Rotating before bounding: the Majorana–Hubbard model on a graph of six sites and eight bonds

The γᵢ are Hermitian, with γᵢγⱼ + γⱼγᵢ = 2δᵢⱼ, and act on 8 states, of both fermion parities. A string is a Hermitian product such as iγ₁γ₂, and squares to 1. Enclose the lowest eigenvalue E₀ of
  (a) H = −2iγ₁γ₂ − 2iγ₁γ₃ + 2iγ₁γ₄ − 2iγ₂γ₃ + 2iγ₂γ₄ + 2iγ₃γ₄ − 2iγ₄γ₅ + 3iγ₅γ₆ + γ₂γ₄γ₅γ₆
  (b) H = −2iγ₁γ₂ − 2iγ₁γ₃ − 2iγ₁γ₄ − 2iγ₂γ₃ − 2iγ₂γ₄ − 2iγ₃γ₄ − 2iγ₄γ₅ − 2iγ₅γ₆ + γ₁γ₃γ₄γ₅

Bounds, including intermediate ones, are rounded outwards (lower ones down, upper ones up). Percentages come from the rounded numbers as printed.

(a) A sum Σ aP of mutually anticommuting strings squares to Σ a², so it is at least −√(Σ a²). Splitting the terms into such groups,
  −2iγ₁γ₂ − 2iγ₁γ₃ − 2iγ₂γ₃ ≥ −√(4 + 4 + 4) = −2√3
  2iγ₁γ₄ + 2iγ₂γ₄ + 2iγ₃γ₄ − 2iγ₄γ₅ ≥ −√(4 + 4 + 4 + 4) = −4
  3iγ₅γ₆ + γ₂γ₄γ₅γ₆ ≥ −4 (term by term)
and E₀ ≥ −8 − 2√3 ≥ −11.4642.

A unitary U = exp(iθG/2) keeps the spectrum but changes this bound, so G and θ can be chosen to improve it. A string P that anticommutes with G becomes U†PU = cP + i·sPG, where c = cos θ and s = sin θ. G = iγ₁γ₂ with c = 0.6, s = −0.8 sends
  −2iγ₁γ₃ → −(6i/5)γ₁γ₃ − (8i/5)γ₂γ₃, 2iγ₁γ₄ → (6i/5)γ₁γ₄ + (8i/5)γ₂γ₄, −2iγ₂γ₃ → −(6i/5)γ₂γ₃ + (8i/5)γ₁γ₃, 2iγ₂γ₄ → (6i/5)γ₂γ₄ − (8i/5)γ₁γ₄, γ₂γ₄γ₅γ₆ → 0.6γ₂γ₄γ₅γ₆ − 0.8γ₁γ₄γ₅γ₆
and gives H′ = −2iγ₁γ₂ + (2i/5)γ₁γ₃ − (14i/5)γ₂γ₃ − (2i/5)γ₁γ₄ + (14i/5)γ₂γ₄ + 2iγ₃γ₄ − 2iγ₄γ₅ + 3iγ₅γ₆ + 0.6γ₂γ₄γ₅γ₆ − 0.8γ₁γ₄γ₅γ₆.
G = iγ₂γ₄ with c = 0.6, s = −0.8 sends
  −2iγ₁γ₂ → −(6i/5)γ₁γ₂ − (8i/5)γ₁γ₄, −(14i/5)γ₂γ₃ → −(42i/25)γ₂γ₃ + (56i/25)γ₃γ₄, −(2i/5)γ₁γ₄ → −(6i/25)γ₁γ₄ + (8i/25)γ₁γ₂, 2iγ₃γ₄ → (6i/5)γ₃γ₄ + (8i/5)γ₂γ₃, −2iγ₄γ₅ → −(6i/5)γ₄γ₅ + (8i/5)γ₂γ₅, −0.8γ₁γ₄γ₅γ₆ → −0.48γ₁γ₄γ₅γ₆ + 0.64γ₁γ₂γ₅γ₆
and gives H″ = −(22i/25)γ₁γ₂ − (46i/25)γ₁γ₄ + (2i/5)γ₁γ₃ − (2i/25)γ₂γ₃ + (86i/25)γ₃γ₄ + (14i/5)γ₂γ₄ − (6i/5)γ₄γ₅ + (8i/5)γ₂γ₅ + 3iγ₅γ₆ + 0.6γ₂γ₄γ₅γ₆ − 0.48γ₁γ₄γ₅γ₆ + 0.64γ₁γ₂γ₅γ₆.

Grouping again,
  −(22i/25)γ₁γ₂ − 0.48γ₁γ₄γ₅γ₆ + 0.6γ₂γ₄γ₅γ₆ ≥ −1.169
  (2i/5)γ₁γ₃ − (2i/25)γ₂γ₃ + 0.64γ₁γ₂γ₅γ₆ ≥ −0.759
  −(46i/25)γ₁γ₄ + (14i/5)γ₂γ₄ + (86i/25)γ₃γ₄ − (6i/5)γ₄γ₅ ≥ −4.95
  (8i/5)γ₂γ₅ + 3iγ₅γ₆ ≥ −3.4
so E₀ ≥ −10.278.

For an upper bound, use the original H and start from the state with iγ₁γ₂ = 1, iγ₃γ₄ = iγ₅γ₆ = −1. Apply U in turn for
  G = iγ₁γ₃, c₁ = 21/29, s₁ = −20/29
  G = iγ₄γ₆, c₂ = 24/25, s₂ = −7/25
Only products of the fixed strings have nonzero means in the starting state, so ⟨iγ₁γ₂⟩ = c₁ = 21/29, ⟨iγ₁γ₃⟩ = ⟨iγ₂γ₄⟩ = ⟨γ₂γ₄γ₅γ₆⟩ = 0, ⟨iγ₁γ₄⟩ = s₁c₂ = −96/145, ⟨iγ₂γ₃⟩ = −s₁ = 20/29, ⟨iγ₃γ₄⟩ = −c₁c₂ = −504/725, ⟨iγ₄γ₅⟩ = −s₂ = 7/25, ⟨iγ₅γ₆⟩ = −c₂ = −24/25. This gives ⟨H⟩ = −2·(21/29) + 2·(−96/145) − 2·(20/29) + 2·(−504/725) − 2·(7/25) + 3·(−24/25) = −6512/725 ≤ −8.9820.

Hence −10.278 ≤ E₀ ≤ −8.9820, a gap of 14% of the trial energy's depth below the spectrum's mean (at 0). Numerically (uncertified) E₀ ≈ −9.0828, so the lower bound has 92% of the slack.

(b) Grouping the terms,
  −2iγ₁γ₂ − 2iγ₁γ₃ − 2iγ₂γ₃ ≥ −√(4 + 4 + 4) = −2√3
  −2iγ₁γ₄ − 2iγ₂γ₄ − 2iγ₃γ₄ − 2iγ₄γ₅ ≥ −√(4 + 4 + 4 + 4) = −4
  γ₁γ₃γ₄γ₅ − 2iγ₅γ₆ ≥ −√(1 + 4) = −√5
and E₀ ≥ −4 − 2√3 − √5 ≥ −9.7002.

G = iγ₁γ₃ with c = 0.6, s = −0.8 sends
  −2iγ₁γ₂ → −(6i/5)γ₁γ₂ + (8i/5)γ₂γ₃, −2iγ₁γ₄ → −(6i/5)γ₁γ₄ − (8i/5)γ₃γ₄, −2iγ₂γ₃ → −(6i/5)γ₂γ₃ − (8i/5)γ₁γ₂, −2iγ₃γ₄ → −(6i/5)γ₃γ₄ + (8i/5)γ₁γ₄
and gives H′ = −(14i/5)γ₁γ₂ + (2i/5)γ₂γ₃ − 2iγ₁γ₃ + (2i/5)γ₁γ₄ − (14i/5)γ₃γ₄ − 2iγ₂γ₄ − 2iγ₄γ₅ − 2iγ₅γ₆ + γ₁γ₃γ₄γ₅.
G = iγ₁γ₄ with c = 0.6, s = −0.8 sends
  −(14i/5)γ₁γ₂ → −(42i/25)γ₁γ₂ + (56i/25)γ₂γ₄, −2iγ₁γ₃ → −(6i/5)γ₁γ₃ + (8i/5)γ₃γ₄, −(14i/5)γ₃γ₄ → −(42i/25)γ₃γ₄ − (56i/25)γ₁γ₃, −2iγ₂γ₄ → −(6i/5)γ₂γ₄ − (8i/5)γ₁γ₂, −2iγ₄γ₅ → −(6i/5)γ₄γ₅ + (8i/5)γ₁γ₅
and gives H″ = −(82i/25)γ₁γ₂ + (26i/25)γ₂γ₄ + (2i/5)γ₂γ₃ − (86i/25)γ₁γ₃ − (2i/25)γ₃γ₄ + (2i/5)γ₁γ₄ − (6i/5)γ₄γ₅ + (8i/5)γ₁γ₅ − 2iγ₅γ₆ + γ₁γ₃γ₄γ₅.

Grouping again,
  −(82i/25)γ₁γ₂ − (86i/25)γ₁γ₃ + (2i/5)γ₁γ₄ + (8i/5)γ₁γ₅ ≥ −5.032
  (2i/5)γ₂γ₃ + (26i/25)γ₂γ₄ + γ₁γ₃γ₄γ₅ ≥ −1.498
  −(2i/25)γ₃γ₄ ≥ −0.08
  −(6i/5)γ₄γ₅ − 2iγ₅γ₆ ≥ −2.333
so E₀ ≥ −8.943.

For an upper bound, use the original H and start from the state with iγ₁γ₂ = iγ₃γ₄ = iγ₅γ₆ = 1. Apply U in turn for
  G = iγ₁γ₃, c₁ = 21/29, s₁ = −20/29
  G = iγ₄γ₆, c₂ = 12/13, s₂ = 5/13
  G = γ₁γ₃γ₄γ₆, c₃ = 24/25, s₃ = −7/25
Then ⟨iγ₁γ₂⟩ = c₁c₃ = 504/725, ⟨iγ₁γ₃⟩ = 0, ⟨iγ₁γ₄⟩ = −s₁c₂ = 240/377, ⟨iγ₂γ₃⟩ = −s₁c₃ = 96/145, ⟨iγ₂γ₄⟩ = −s₂s₃ = 7/65, ⟨iγ₃γ₄⟩ = c₁c₂ = 252/377, ⟨iγ₄γ₅⟩ = s₂c₃ = 24/65, ⟨iγ₅γ₆⟩ = c₂c₃ = 288/325, ⟨γ₁γ₃γ₄γ₅⟩ = c₂s₃ = −84/325. This gives ⟨H⟩ = −2·(504/725) − 2·(240/377) − 2·(96/145) − 2·(7/65) − 2·(252/377) − 2·(24/65) − 2·(288/325) − 84/325 ≤ −8.3091.

Hence −8.943 ≤ E₀ ≤ −8.3091, a gap of 7.6% of the trial energy's depth below the spectrum's mean (at 0). Numerically E₀ ≈ −8.4303, so the lower bound has 81% of the slack.